An image state above a dielectric film

A film of thickness d = 2 and permittivity 2 lies on a metal, so v = (1/12)/z + (2/9)Σ (−1/3)ⁿ⁻¹/(z + 2n) over n ≥ 1. In atomic units H = −½ d²/dz² + V on the continuum z > 0, with a hard wall at 0 and V = −v. Enclose E, the third level.

Bounds are rounded outwards (lower ones down, upper ones up), and coefficients so as to raise the parabola. Gaps and percentages come from the printed numbers.

Near 0, v ≈ (1/12)/z + 0.09589, and far out v ≈ 0.25/z − 0.25/z². Since V ≥ −0.25/z, the Coulomb level with two nodes, n = 3, gives E ≥ −0.25²/(2·3²) = −1/288. V is concave in z², so it lies below the parabola −0.00309 + 0.00000007115z² that touches at z = 120. Its frequency is ω = √0.0000001423, so E ≤ −0.00309 + 5.5ω ≤ −0.001015.

Some values, each from the unrounded v:
z | z·v | V | parabola
2 | 0.175 | −0.0873 | −0.00309
6 | 0.215 | −0.0359 | −0.00309
20 | 0.238 | −0.0119 | −0.00306
30 | 0.242 | −0.00806 | −0.00303
50 | 0.245 | −0.00490 | −0.00291
60 | 0.246 | −0.00410 | −0.00283
90 | 0.247 | −0.00275 | −0.00251
200 | 0.249 | −0.00124 | −2.44e-4
300 | 0.249 | −8.31e-4 | 0.00331

Temple's E ≥ ⟨H⟩ − variance/(ρ − ⟨H⟩) needs a floor ρ under all but three levels. Counting nodes in a staircase below V gives ρ = −0.00177.

Lehmann's and Ritz's bounds from z (1 + (α − 1/12)z)exp(−αz), with a geometric sequence of α chosen afresh in each row. The moments (uncertified) are Ritz's, and the variance is that of the mixture with the highest Temple bound. Gaps are relative to the binding at the best upper bound.
functions | first α | ratio | ⟨z⟩ | ⟨v⟩ | variance | lower | upper | gap/binding | seconds, given the α
3 | 0.046 | 2 | 71.7 | 0.00495 | 3.0e-7 | −0.00316 | −0.00288 | 0.095 | 0.03
4 | 0.04 | 1.5 | 63.2 | 0.00533 | 4.3e-7 | −0.00312 | −0.00293 | 0.064 | 0.02
5 | 0.06 | 1.5 | 64.5 | 0.00544 | 3.6e-8 | −0.002975 | −0.002947 | 0.0095 | 0.02
7 | 0.04 | 1.5 | 62.7 | 0.00558 | 2.1e-8 | −0.0029559 | −0.0029517 | 0.0014 | 0.03
10 | 0.05 | 1.3 | 62.6 | 0.00559 | 4.7e-10 | −0.00295236 | −0.00295203 | 1.1e-4 | 0.04
14 | 0.04 | 1.3 | 62.6 | 0.00559 | 5.6e-13 | −0.00295204544 | −0.00295204505 | 1.3e-7 | 0.05

So −0.00295204544 ≤ E ≤ −0.00295204505. Half of the variance comes from z < 6.4 with three functions, and from z < 43 with 14. Relative to the binding energy, the earlier lower bound falls short of the best upper one by 18% (Coulomb). The state is bound by about 80.3 meV, 3.3 nm above the wall on average.

Varying d:
d | parabola | lower | upper
0.7 | −0.001026 | −0.0032138 | −0.0032135
1.4 | −0.00102 | −0.0030556 | −0.0030555
2 | −0.001015 | −0.0029521 | −0.0029520
2.8 | −0.001009 | −0.0028407 | −0.0028403
5.6 | −0.000987 | −0.0025701 | −0.0025700